Handy–Bessis bounds for the well 0.5x⁶ − 0.1x⁵ − x⁴ + 4x²

A particle on the whole line has H = p² + V, with V = 0.5x⁶ − 0.1x⁵ − x⁴ + 4x² and ħ = 2m = 1. Bound the lowest level, E₀.

Bounds, including derived ones, are rounded outwards (lower ones down, upper ones up). Widths come from the printed numbers.

The lowest state has no node, so μₜ = ∫xᵗψ dx are the moments of a positive measure. For a test function h, (H − E)h = R with
  R = −h″ + (0.5x⁶ − 0.1x⁵ − x⁴ + 4x² − E)h.
At E = E₀, ∫Rψ dx = 0. Taking h = xᵗ gives
  0.5μₜ₊₆ − 0.1μₜ₊₅ − μₜ₊₄ + 4μₜ₊₂ − Eμₜ − t(t − 1)μₜ₋₂ = 0
With μ₀ = 1, in terms of E, μ₁, μ₂, μ₃, μ₄ and μ₅,
  μ₆ = 2E − 8μ₂ + 2μ₄ + 0.2μ₅
  μ₇ = 0.4E + 2Eμ₁ − 1.6μ₂ − 8μ₃ + 0.4μ₄ + 2.04μ₅
  μ₈ = 4 + 4.08E + 0.4Eμ₁ − 16.32μ₂ + 2Eμ₂ − 1.6μ₃ − 3.92μ₄ + 0.808μ₅
  μ₉ = (500 + 1010E + 7500μ₁ + 2550Eμ₁ − 4040μ₂ + 250Eμ₂ − 10200μ₃ + 1250Eμ₃ + 10μ₄ − 2349μ₅)/625

Their Hankel matrix must be positive. For instance,
  μ₄μ₆ − μ₅² = 2Eμ₄ − 8μ₂μ₄ + 2μ₄² + 0.2μ₄μ₅ − μ₅² ≥ 0
Where that fails, some h has R > 0, which the integral above forbids at E₀. At E = 1,
  h = x⁴ − 5x² + 9
  h″ = 12x² − 10
  R = 0.5x¹⁰ − 0.1x⁹ − 3.5x⁸ + 0.5x⁷ + 13.5x⁶ − 0.9x⁵ − 30x⁴ + 29x² + 1
R is positive, with minimum 1.0 at x = 0. As h > 0 too, the local energy E + R/h exceeds E, and E₀ > 1 (Barta).
At E = 2.5,
  h = x⁶ − 8x⁴ + 24x² − 23
  h″ = 30x⁴ − 96x² + 48
  R = 0.5x¹² − 0.1x¹¹ − 5x¹⁰ + 0.8x⁹ + 24x⁸ − 2.4x⁷ − 70x⁶ + 2.3x⁵ + 109x⁴ − 56x² + 9.5
R is positive, with minimum 0.45 at x ≈ −0.611. Here h changes sign at x ≈ ±1.33. Kept only where h < 0, so that hR < 0, the test function is a trial state of energy below E, so E₀ < 2.5.
The table has the best bounds found as more moments are used, each with an exactly checked h. Diagonalization guides the search for E. The interval's width is relative to the first excitation energy, E₁ − E₀ ≈ 3.90.

moments up to | matrix size | E₀ | width | seconds
x⁶ | 4 | ≥ −0.1 | — | 0.02
x⁸ | 5 | ≥ −0.1 | — | 0.03
x¹⁰ | 6 | ≥ 1.2 | — | 0.03
x¹² | 7 | [1.2, 2.35] | 0.29 | 0.04
x¹⁴ | 8 | [1.78, 2.35] | 0.15 | 0.05
x¹⁶ | 9 | [1.79, 1.99] | 0.051 | 0.06
x²⁰ | 11 | [1.904, 1.932] | 0.0072 | 0.1
x²⁴ | 13 | [1.9227, 1.9256] | 7.4×10⁻⁴ | 0.1
x²⁸ | 15 | [1.92460, 1.92496] | 9.2×10⁻⁵ | 0.2
x³² | 17 | [1.924837, 1.924874] | 9.5×10⁻⁶ | 0.2
x⁴⁰ | 21 | [1.92486544, 1.92486586] | 1.1×10⁻⁷ | 0.5

Any positive factor may multiply both the measure and the test function, which changes the recursion. With moments up to x¹⁶, and factors scaled to the diagonalized state's size:

factor | E₀ | width
exp(−0.4x²) | [1.899, 1.932] | 0.0085
exp(−x²) | [1.9243, 1.9282] | 0.0010
exp(−3x²) | [−3.6, 2.03] | 1.4
exp(−0.3x⁴) | ≤ 2.13 | —
exp(−0.7x⁴) | ≤ 2.01 | —
exp(−2x⁴) | ≤ 2.28 | —

With the factor exp(−x²),
  R = −h″ + 4xh′ + (0.5x⁶ − 0.1x⁵ − x⁴ + 2 − E)h
  0.5μₜ₊₆ − 0.1μₜ₊₅ − μₜ₊₄ + [2(2t + 1) − E]μₜ − t(t − 1)μₜ₋₂ = 0
At E = 1.83,
  h = x² + 0.3x + 13
  h′ = 2x + 0.3
  h″ = 2
  R = 0.5x⁸ + 0.05x⁷ + 5.47x⁶ − 1.6x⁵ − 13x⁴ + 8.17x² + 1.251x + 0.21
R is positive, with minimum 0.16 at x ≈ −0.0780. Also h > 0, so E₀ > 1.83.
At E = 1.93,
  h = x⁶ − 0.23x⁵ − 1.13x⁴ − 0.43x³ − 1.6x² − 0.6x − 45.5
  h′ = 6x⁵ − 1.15x⁴ − 4.52x³ − 1.29x² − 3.2x − 0.6
  h″ = 30x⁴ − 4.6x³ − 13.56x² − 2.58x − 3.2
  R = 0.5x¹² − 0.215x¹¹ − 1.542x¹⁰ + 0.128x⁹ + 0.373x⁸ + 0.29x⁷ + 2.98x⁶ + 0.5339x⁵ − 2.6591x⁴ − 0.5901x³ + 0.648x² + 0.138x + 0.015
R is positive, with minimum 0.0080 at x ≈ −0.101. Here h changes sign at x ≈ −1.96 and 2.12, so E₀ < 1.93.

moments up to | E₀ with this factor | width | seconds
x⁶ | ≥ 1.1 | — | 0.02
x⁸ | [1.85, 2.35] | 0.13 | 0.04
x¹⁰ | [1.877, 2.03] | 0.039 | 0.04
x¹² | [1.877, 1.9293] | 0.013 | 0.05
x¹⁴ | [1.918, 1.9284] | 0.0027 | 0.05
x¹⁶ | [1.9243, 1.9282] | 0.0010 | 0.06
x²⁰ | [1.92443, 1.92492] | 1.3×10⁻⁴ | 0.1
x²⁴ | [1.924859, 1.924908] | 1.3×10⁻⁵ | 0.1
x²⁸ | [1.9248611, 1.9248668] | 1.5×10⁻⁶ | 0.2
x³² | [1.92486560, 1.92486620] | 1.5×10⁻⁷ | 0.2

Together, these bounds put E₀ in [1.92486560, 1.92486586].

Perturbation theory about the oscillator 4x², whose lowest state is exp(−x²), multiplies that state by 1 + h₁ + h₂ + …, with
  h₁ = (240x + 675x² + 160x³ + 450x⁴ + 96x⁵ − 400x⁶)/19200
Its partial sums, of the terms as rounded, compare with the best bounds on E₀ as follows.

order | energy term | sum | (sum − nearer bound)/(E₁ − E₀)
0 and 1 | 247/128 ≈ 1.92969 | 1.92969 | 0.0012
2 | ≈ −0.00755 | 1.92214 | −7.0×10⁻⁴
3 | ≈ 0.00833 | 1.93047 | 0.0014
4 | ≈ −0.02356 | 1.90691 | −0.0046
5 | ≈ 0.10463 | 2.01154 | 0.022
6 | ≈ −0.67972 | 1.33182 | −0.15

Let E* be the lowest level for V = 0.5x⁶ − 0.1x⁵ − x⁴ + 2x². With test functions exp(−x²) h,
  R = −h″ + 4xh′ + (0.5x⁶ − 0.1x⁵ − x⁴ − 2x² + 2 − E)h
  0.5μₜ₊₆ − 0.1μₜ₊₅ − μₜ₊₄ − 2μₜ₊₂ + [2(2t + 1) − E]μₜ − t(t − 1)μₜ₋₂ = 0
  μ₆ = −4 + 2E + 4μ₂ + 2μ₄ + 0.2μ₅
  μ₇ = −0.8 + 0.4E − 12μ₁ + 2Eμ₁ + 0.8μ₂ + 4μ₃ + 0.4μ₄ + 2.04μ₅
  μ₈ = −4.16 + 4.08E − 2.4μ₁ + 0.4Eμ₁ − 11.84μ₂ + 2Eμ₂ + 0.8μ₃ + 8.08μ₄ + 0.808μ₅
At E = 1.2,
  h = x⁴ + 4x² + 10.2
  h′ = 4x³ + 8x
  h″ = 12x² + 8
  R = 0.5x¹⁰ − 0.1x⁹ + x⁸ − 0.4x⁷ − 0.9x⁶ − 1.02x⁵ − 1.4x⁴ + 2.8x² + 0.16
R is positive, with minimum 0.16 at x = 0. Also h > 0, so E* > 1.2.
At E = 1.38,
  h = x⁶ − 0.2x⁵ − 2x⁴ − 0.4x³ − 8x² − 0.5x − 25.5
  h′ = 6x⁵ − x⁴ − 8x³ − 1.2x² − 16x − 0.5
  h″ = 30x⁴ − 4x³ − 24x² − 2.4x − 16
  R = 0.5x¹² − 0.2x¹¹ − 1.98x¹⁰ + 0.2x⁹ − 3.96x⁸ + 1.35x⁷ + 23.92x⁶ − 0.274x⁵ − 21.74x⁴ − 0.048x³ + 6.04x² + 0.09x + 0.19
R is positive, with minimum 0.19 at x ≈ −0.00745. Here h changes sign at x ≈ −2.11 and 2.27, so E* < 1.38.
Moments up to x³² put E* in [1.3343073, 1.3343115], and E* − E₀ in [−0.59055856, −0.59055410].